The second electron miniband of an InAs/InP superlattice with four layers in 13 nm

At zero in-plane momentum, an electron's envelope u(z) has H = −(d/dz) p (d/dz) + V, with p = (38.1/m) meV nm² for a relative mass m. These model layers repeat without end:

layer | material | d (nm) | V (meV) | m
1 | InP | 3 | 600 | 0.08
2 | InAs | 4 | 0 | 0.023
3 | InP | 2 | 600 | 0.08
4 | InAs | 4 | 0 | 0.023

Enclose miniband 2 for all Bloch vectors, in meV.

All bounds are rounded outwards (lower ones down, upper ones up). Widths, gaps and percentages come from the printed bounds.

A free (Neumann) cut lets u jump, so it can only lower the levels. A hard (Dirichlet) one forces u = 0, and can only raise them. Neither leaves any dependence on the Bloch vector. Cutting all four interfaces leaves boxes with levels V + p(jπ/d)², from j = 0 if free and j = 1 if hard. Here p ≈ 476.3, 1657, 476.3, 1657 and pπ²/d² ≈ 522.3, 1022, 1175, 1022. Rounded outwards, the free levels start 0, 0, 600 and the hard ones 1022, 1022, 1123.

Cutting through the middles of layers 1 and 3 leaves two wells.

between layers | lowest free levels ≥ | lowest hard levels ≤
1 and 3 | 161.6, 757.7 | 220.3, 1146.5
3 and 1 | 161.6, 757.7 | 220.3, 1146.5

Sorted, these put miniband 2 in [161.6, 220.3] and miniband 3 above 757.7, which proves a gap between them.

Each level is certified by a count. A layer's solution with end values u and w gives ⟨H − E⟩ = a(u² + w²) − 2buw, where q = √(|E − V|/p), a = pq cot qd and b = pq/sin qd (hyperbolic if E < V). Adding these forms gives an exact Schur complement, a cyclic matrix in which neighbouring interfaces couple by −b (the last by +b if u is antiperiodic). So the levels below E number Σ ⌊qd/π⌋, over layers with E > V, plus that matrix's negative pivots (Wittrick–Williams).

By Floquet theory the bottom of miniband 2 is the second antiperiodic level. At E = 200.9, with p and q unrounded in the later columns:

layer | E − V | q | qd | a | b
1 | −399.1 | 0.9154 | 2.746 | 439.58 | 56.18
2 | 200.9 | 0.3483 | 1.393 | 103.66 | 586.12
3 | −399.1 | 0.9154 | 1.831 | 458.96 | 143.44
4 | 200.9 | 0.3483 | 1.393 | 103.66 | 586.12

From the interface before layer 1, the diagonal is 543.24, 543.24, 562.62, 562.62 and the corner entry 586.12. These rounded entries have pivots 543, 537, −76.6, 1.5, of the same signs as the exact ones, so the count is 0 + 1 = 1 and the bottom is above 200.9.

The top of miniband 2 is the second periodic level. At E = 220.3:

layer | E − V | q | qd | a | b
1 | −379.7 | 0.8929 | 2.679 | 429.27 | 58.66
2 | 220.3 | 0.3647 | 1.459 | 68.00 | 607.91
3 | −379.7 | 0.8929 | 1.786 | 449.84 | 146.72
4 | 220.3 | 0.3647 | 1.459 | 68.00 | 607.91

From the interface before layer 1, the diagonal is 497.27, 497.27, 517.84, 517.84 and the corner entry −607.91. These rounded entries have pivots 497, 490, −236, −0.38, of the same signs as the exact ones, so the count is 0 + 2 = 2 and the top is below 220.3.

Bisecting on the same count gives the levels for each choice of cut:

cut at | bottom ≥ | top ≤ | excess over the last row's width | time
every interface | 0 | 1022 | 5195% | –
every barrier | 161.6 | 220.3 | 204% | 0.2 s
middle of layer 1 only | 200.98 | 220.28 | none to these digits | 60 ms on average
middle of layer 2 only | 187 | 756 | 2848% | –
middle of layer 3 only | 175.8 | 220.3 | 131% | –
middle of layer 4 only | 187 | 756 | 2848% | –
no cut | 200.98 | 220.28 | – | 47 ms

With no cut, the bottom is also at most 200.99 and the top at least 220.27, so the width lies in [19.28, 19.30]. Miniband 1 ends in [175.85, 175.86], so the gap below lies in [25.12, 25.14]. Miniband 3 starts in [757.78, 757.79], so the gap above lies in [537.50, 537.52].